Ground-state bootstrap of a double well coupled to two harmonic modes

On the whole of ℝ³, with ħ = 1, H = ½(p_x² + p_y² + p_z²) + V and
  V = 0.5(x² − 1)² − 0.25x + 3y² + 0.5x²y² + (z − x²)².
Bound the ground energy E₀ on both sides.

Bounds, including derived ones, are rounded outwards (lower ones down, upper ones up). Widths and growth factors come from the printed numbers, and keep two significant digits.

Expanded, V = 1.5x⁴ + 0.5x²y² − 2x²z − x² + 3y² + z² − 0.25x + 0.5. The ground state is invariant under y → −y. The partial derivatives of V are
  V_x = 6x³ + xy² − 4xz − 2x − 0.25
  V_y = x²y + 6y
  V_z = −2x² + 2z
Stationarity, ⟨[H, O]⟩ = 0, gives
  O = xp_x: ⟨p_x²⟩ = 6⟨x⁴⟩ + ⟨x²y²⟩ − 4⟨x²z⟩ − 2⟨x²⟩ − 0.25⟨x⟩
  O = yp_y: ⟨p_y²⟩ = ⟨x²y²⟩ + 6⟨y²⟩
  O = zp_z: ⟨p_z²⟩ = −2⟨x²z⟩ + 2⟨z²⟩
  O = p_x: 6⟨x³⟩ + ⟨xy²⟩ − 4⟨xz⟩ − 2⟨x⟩ − 0.25 = 0
  O = p_z: −2⟨x²⟩ + 2⟨z⟩ = 0
So E₀ = ⟨ε⟩, with ε = 4.5x⁴ + 1.5x²y² − 5x²z − 2x² + 6y² + 2z² − 0.375x + 0.5.

Every state has ⟨O†O⟩ ≥ 0, and the ground state also has ⟨O†[H, O]⟩ ≥ 0, as O cannot lower its energy. For O = ∂_x + W, with a polynomial W, these are ⟨P⟩ ≥ 0 and ⟨N⟩ ≥ 0, where
  P = xV_x + W² − W_x, N = ½V_xx − 2WV_x + 0.5|∇W|², and likewise in the other variables.

From below:
  O = ∂_x − 0.2 + 0.4x − 0.1z + 0.2x²: P₁ = 6.04x⁴ + x²y² + 0.16x³ − 4.04x²z − 1.92x² − 0.08xz + 0.01z² − 0.81x + 0.04z − 0.36
  O = ∂_y + 2.4y: P₂ = x²y² + 11.76y² − 2.4
  O = ∂_z + 1.4z − 1.4x²: P₃ = 1.96x⁴ − 5.92x²z + 3.96z² − 1.4
  ε − 0.5P₁ − 0.5P₂ − 0.5P₃ = 0.5x⁴ + 0.5x²y² − 0.08x³ − 0.02x²z − 1.04x² + 0.04xz + 0.12y² + 0.015z² + 0.03x − 0.02z + 2.58
This equals 1.95 + 0.12y² + 0.5x²y² + vᵀGv, where the positive pivots of G's Gaussian elimination show that it is a sum of squares:
  v = (z, x², x, 1), G = [0.015, −0.01, 0.02, −0.01; −0.01, 0.5, −0.04, −0.54; 0.02, −0.04, 0.04, 0.015; −0.01, −0.54, 0.015, 0.63], pivots ≈ 0.015, 0.49, 0.012, 0.017
Hence E₀ ≥ 1.95.

Give weight 1 to x and y and weight 2 to z and each momentum. Both conditions, for all O up to a total weight, and stationarity, for products of two such O, form a semidefinite program in the moments. Its least and greatest ⟨H⟩ bound E₀, and its duals are checked exactly. The width between the bounds is relative to the zero-point energy, E₀ − min V ≈ 3.01.

constraints | free moments | lower | upper | width | seconds
⟨V⟩ with position moments only | 13 | −0.2574 | none | — | 0.06
weight 2, without ⟨O†[H, O]⟩ ≥ 0 | 11 | 2.04 | none | — | 0.07
weight 2 (10 operators) | 14 | 2.04 | 3.53 | 0.50 | 0.08
weight 3 (22 operators) | 39 | 2.738 | 2.90 | 0.054 | 0.2
weight 4 (49 operators) | 78 | 2.75074 | 2.7520 | 4.2×10⁻⁴ | 3
weight 5 (91 operators) | 163 | 2.7508952 | 2.750915 | 6.6×10⁻⁶ | 22
weight 6 (168 operators) | 268 | 2.75090130 | 2.75090139 | 3.0×10⁻⁸ | 190

Trial states give E₀ ≤ 2.824 (Hartree product) and E₀ ≤ 2.75090166 (24 oscillator states a variable). The bootstrap's upper bound passes the first at weight 4.

With constraints left out at weight 4, each bound's distance from the opposite end of the best interval, [2.75090130, 2.75090139], grows by the factor in brackets:

restriction | lower | upper
momenta appear in no product | 2.717 (×210) | 3.36 (×550)
⟨O†O⟩ only without momenta | 2.19 (×3500) | 2.793 (×38)
⟨O†[H, O]⟩ ≥ 0 only to weight 3, stationarity kept | 2.7462 (×29) | 2.90 (×140)
no O of weight 4 acts on x | 2.739 (×74) | 2.88 (×120)
no O of weight 4 acts on z | 2.7491 (×11) | 2.780 (×26)

The same constraints bound other means. The further columns are uncertified.

mean of | certified at weight 4 | a loose optimum at weight 2, without ⟨O†[H, O]⟩ ≥ 0 | Hartree product state
x | [0.1867, 0.1894] | 0.036 | 0.14
z | [0.4403, 0.4418] | 1.10 | 0.38
x² | [0.4403, 0.4418] | 1.10 | 0.38
y² | [0.19725, 0.19729] | 0.20 | 0.20
z² | [0.6135, 0.6147] | 1.57 | 0.50
x²y² | [0.08435, 0.08463] | 0.00026 | 0.075
y²z² | [0.11947, 0.11969] | not fixed | 0.098
xz | [0.13840, 0.13936] | 0.100 | 0.052
x⁴ | [0.4685, 0.4702] | 1.22 | 0.35

O = y − 0.02xy − 0.03yz − 0.03x²y has zero mean, ⟨O[H, O]⟩ ≤ 0.4712 and ⟨O²⟩ ≥ 0.1859, so E₁ − E₀ ≤ 2.535 (diagonalization gives 0.980). The variance of x is at least 0.404, so the dipole sum rule makes its polarizability at least 4 × 0.404² ≥ 0.652. The harmonic approximation min V + ½Σω, with min V ≈ −0.257 and ω ≈ 0.79, 2.67, 3.88, gives 3.413, which is provably too high.